The lowest level of charges 8 and 5 in a plane at R = 0.14, by local energies

In atomic units and in the 2D continuum, one electron has h = −∇²/2 − 8/r₁ − 5/r₂, with the two centres fixed 0.14 apart. Bound its lowest energy E.

Final and intermediate bounds are rounded outwards (lower ones down, upper ones up), with their coefficients and those of P rounded in the safe direction. Gaps come from the printed bounds.

1. The united atom. Giving the centres 8/13 and 5/13 of the kinetic energy makes h an average of two atoms of charge 13, whose lowest level here has n = 1/2: E ≥ −13²/(1/2) = −338.

2. Separation. Put ξ = (r₁ + r₂)/0.14, η = (r₂ − r₁)/0.14, x = (1 − η)/2 and ψ = (ξ + c)^σ·e^(βη − pξ)P(x), with σ = 1.82/(2p) − 1/2. Then hψ/ψ + 2p²/0.14² = (GP/P − f)/(2r₁r₂), where y = 1/(ξ + c),
f = σ[2pc + σ − 2(p(c² − 1) + c(σ − 1/2))y + (σ − 1)(c² − 1)y²] and GP = x(1 − x)(4(p² − β²)P + 4βP′ − P″) + (1 − 2x)((β − 0.42)P − (1/2)P′).
By Barta's inequality, P > 0 and GP ≥ P·max f prove that h is at least −2p²/R², with R the distance between the centres. P comes from the power series, and a polynomial is nonnegative on [0, 1] if its coefficients' running sums are.
At p = 1.4, σ = 1.82/2.8 − 1/2 = 0.15, and c = 1 gives f ≤ 0.443 + 0.105y ≤ 0.496 for 0 < y ≤ 1/2.
With β = 0.5, P = 1 − 0.84x + 1.5x² has GP − 0.496P = 0.004 + 0.00944x + 0.6048x² + 9.7656x³ − 10.26x⁴, with running sums 0.004, 0.01344, 0.61824, 10.38384, 0.12384.
So E ≥ −2·1.4²/0.14² = −200.
At p = 1.33, σ = 1.82/2.66 − 1/2 ≈ 0.18421, and c = 1 gives f ≤ 0.524 + 0.117y ≤ 0.583 for 0 < y ≤ 1/2.
With β = 0.6, P = 1 − 0.81x + 0.95x² + 0.35x⁴ has GP − 0.583P = 0.002 − 0.00197x + 0.012314x² + 0.116656x³ + 3.46513x⁴ − 1.51354x⁵ − 1.97246x⁶, with running sums 0.002, 0.00003, 0.012344, 0.129, 3.59413, 2.08059, 0.10813.
So E ≥ −2·1.33²/0.14² = −180.5.
At p = 1.309, σ = 1.82/2.618 − 1/2 ≈ 0.19519, and c = 1.1 gives f ≤ 0.6002 + 0.0236y − 0.0329y² ≤ 0.6045 for 0 < y ≤ 1/2.1.
With β = 0.6, P = 1 − 0.849x + 0.842x² − 0.082x³ + 0.251x⁴ + 0.086x⁵ has GP − 0.6045P = 0.0017245x + 0.000065524x² + 0.002634484x³ + 0.001504724x⁴ + 2.448369692x⁵ − 1.95625746x⁶ − 0.465597464x⁷, with running sums 0, 0.0017245, 0.001790024, 0.004424508, 0.005929232, 2.454298924, 0.498041464, 0.032444.
So E ≥ −2·1.309²/0.14² = −174.845.
At p = 1.302, σ = 1.82/2.604 − 1/2 ≈ 0.19892, and c = 1.1 gives f ≤ 0.6094 + 0.0230y − 0.0334y² ≤ 0.6134 for 0 < y ≤ 1/2.1.
With β = 0.6, P = 1 − 0.867x + 0.802x² − 0.116x³ + 0.21x⁴ + 0.056x⁵ + 0.051x⁶ has GP − 0.6134P = 0.0001 + 0.0027738x + 0.001629728x² + 0.006576304x³ − 0.000923088x⁴ + 0.014235616x⁵ + 1.033650936x⁶ − 0.77946408x⁷ − 0.272381616x⁸, with running sums 0.0001, 0.0028738, 0.004503528, 0.011079832, 0.010156744, 0.02439236, 1.058043296, 0.278579216, 0.0061976.
So E ≥ −2·1.302²/0.14² = −172.98.

3. The reverse inequality. If GP ≤ fP everywhere, ψ is a trial state with energy at most −2p²/0.14². With c = 1.1, p = 1.29 gives f ≥ 0.62519 + 0.02182y − 0.03428y² ≥ 0.6251.
With β = 0.6, P = 1 − 0.89x + 0.743x² − 0.159x³ + 0.156x⁴ + 0.019x⁵ + 0.024x⁶ + 0.005x⁷ has GP − 0.6251P = −0.0001 − 0.002461x − 0.0024053x² − 0.0045279x³ − 0.0064884x⁴ − 0.0080509x⁵ + 0.0219308x⁶ − 0.0013835x⁷ − 0.1849116x⁸ − 0.026082x⁹, with running sums −0.0001, −0.002561, −0.0049663, −0.0094942, −0.0159826, −0.0240335, −0.0021027, −0.0034862, −0.1883978, −0.2144798.
So E ≤ −2·1.29²/0.14² = −16641/98 ≤ −169.806.

Result: −172.98 ≤ E ≤ −169.806. Relative to the trial state's total binding, 169.806, the gaps are 99.1% (united atom), 17.8% (P of degree 2), 6.3% (P of degree 4), 3.0% (P of degree 5) and 1.9% (P of degree 6). Numerical separation gives −171.844 (uncertified), 1.136 above the lower bound and 2.038 below the upper. At p = 1.302, the best functions of ξ and η would have max f ≈ 0.61294 and min GP/P ≈ 0.62237 (uncertified), where the proof has 0.6134 for both.
With the centres' own energy 40/0.14, the total lies between 112.734 and 115.909, at least 240.734 above the separated limit −128.

Second case. One electron has h = −∇²/2 − 8/r₁ − 5/r₂, with the two centres fixed 0.21 apart.

1. The united atom. As in the last case.

2. Separation. Put ξ = (r₁ + r₂)/0.21, η = (r₂ − r₁)/0.21, x = (1 − η)/2 and ψ = (ξ + c)^σ·e^(βη − pξ)P(x), with σ = 2.73/(2p) − 1/2. Then hψ/ψ + 2p²/0.21² = (GP/P − f)/(2r₁r₂), where y = 1/(ξ + c),
f = σ[2pc + σ − 2(p(c² − 1) + c(σ − 1/2))y + (σ − 1)(c² − 1)y²] and GP = x(1 − x)(4(p² − β²)P + 4βP′ − P″) + (1 − 2x)((β − 0.63)P − (1/2)P′).
At p = 2.2, σ = 2.73/4.4 − 1/2 ≈ 0.12045, and c = 1 gives f ≤ 0.55 + 0.10y ≤ 0.6 for 0 < y ≤ 1/2.
With β = 0.8, P = 1 − 0.9x + 4.3x² has GP − 0.6P = 0.02 + 0.167x + 14.137x² + 58.378x³ − 72.24x⁴, with running sums 0.02, 0.187, 14.324, 72.702, 0.462.
So E ≥ −2·2.2²/0.21² = −96800/441 ≥ −219.51.
At p = 1.95, σ = 2.73/3.9 − 1/2 = 0.2, and c = 1 gives f ≤ 0.82 + 0.12y ≤ 0.88 for 0 < y ≤ 1/2.
With β = 1.1, P = 1 − 0.9x + 1.6x² + 0.6x³ + 1.7x⁴ has GP − 0.88P = 0.04 + 0.139x + 0.427x² − 0.385x³ + 37.569x⁴ − 20.111x⁵ − 17.629x⁶, with running sums 0.04, 0.179, 0.606, 0.221, 37.79, 17.679, 0.05.
So E ≥ −2·1.95²/0.21² = −8450/49 ≥ −172.45.
At p = 1.88, σ = 2.73/3.76 − 1/2 ≈ 0.22606, and c = 1 gives f ≤ 0.902 + 0.124y ≤ 0.964 for 0 < y ≤ 1/2.
With β = 1.2, P = 1 − 0.79x + 0.98x² + 0.35x³ + 0.88x⁴ + 0.88x⁵ has GP − 0.964P = 0.001 + 0.02686x + 0.013576x² + 0.035252x³ + 0.112392x⁴ + 29.314208x⁵ − 22.1232x⁶ − 7.372288x⁷, with running sums 0.001, 0.02786, 0.041436, 0.076688, 0.18908, 29.503288, 7.380088, 0.0078.
So E ≥ −2·1.88²/0.21² = −70688/441 ≥ −160.30.
At p = 1.859, σ = 2.73/3.718 − 1/2 ≈ 0.23427, and c = 1.06 gives f ≤ 0.9782 + 0.0244y − 0.0221y² ≤ 0.9849 for 0 < y ≤ 1/2.06.
With β = 1.2, P = 1 − 0.83x + 0.81x² + 0.11x³ + 0.5x⁴ + 0.45x⁵ + 0.45x⁶ has GP − 0.9849P = 0.0001 + 0.023891x + 0.02888208x² + 0.05314036x³ − 0.0863168x⁴ − 0.01193064x⁵ + 17.2571188x⁶ − 13.473x⁷ − 3.6285858x⁸, with running sums 0.0001, 0.023991, 0.05287308, 0.10601344, 0.01969664, 0.007766, 17.2648848, 3.7918848, 0.163299.
So E ≥ −2·1.859²/0.21² ≥ −156.73.

3. The reverse inequality. If GP ≤ fP everywhere, ψ is a trial state with energy at most −2p²/0.21². With c = 1.06, p = 1.836 gives f ≥ 1.00691 + 0.02191y − 0.02277y² ≥ 1.0069.
With β = 1.2, P = 1 − 0.8738x + 0.6325x² − 0.1275x³ + 0.1367x⁴ + 0.0384x⁵ + 0.0341x⁶ + 0.0103x⁷ has GP − 1.0069P = −0.00019278x − 0.0001689492x² − 0.0006106708x³ − 0.00045807x⁴ − 0.0003840672x⁵ + 0.0015274028x⁶ − 0.2078854812x⁷ − 0.5416432992x⁸ − 0.0795529152x⁹, with running sums 0, −0.00019278, −0.0003617292, −0.0009724, −0.00143047, −0.0018145372, −0.0002871344, −0.2081726156, −0.7498159148, −0.82936883.
So E ≤ −2·1.836²/0.21² ≤ −152.87.

Result: −156.73 ≤ E ≤ −152.87. Relative to the trial state's total binding, 152.87, the gaps are 121% (united atom), 43.6% (P of degree 2), 12.8% (P of degree 4), 4.9% (P of degree 5) and 2.5% (P of degree 6). Numerical separation gives −154.03 (uncertified). At p = 1.859, the best functions of ξ and η would have max f ≈ 0.98461 and min GP/P ≈ 1.01965 (uncertified), where the proof has 0.9849 for both.
With the centres' own energy 40/0.21, the total lies between 33.74 and 37.61, at least 161.74 above the separated limit −128.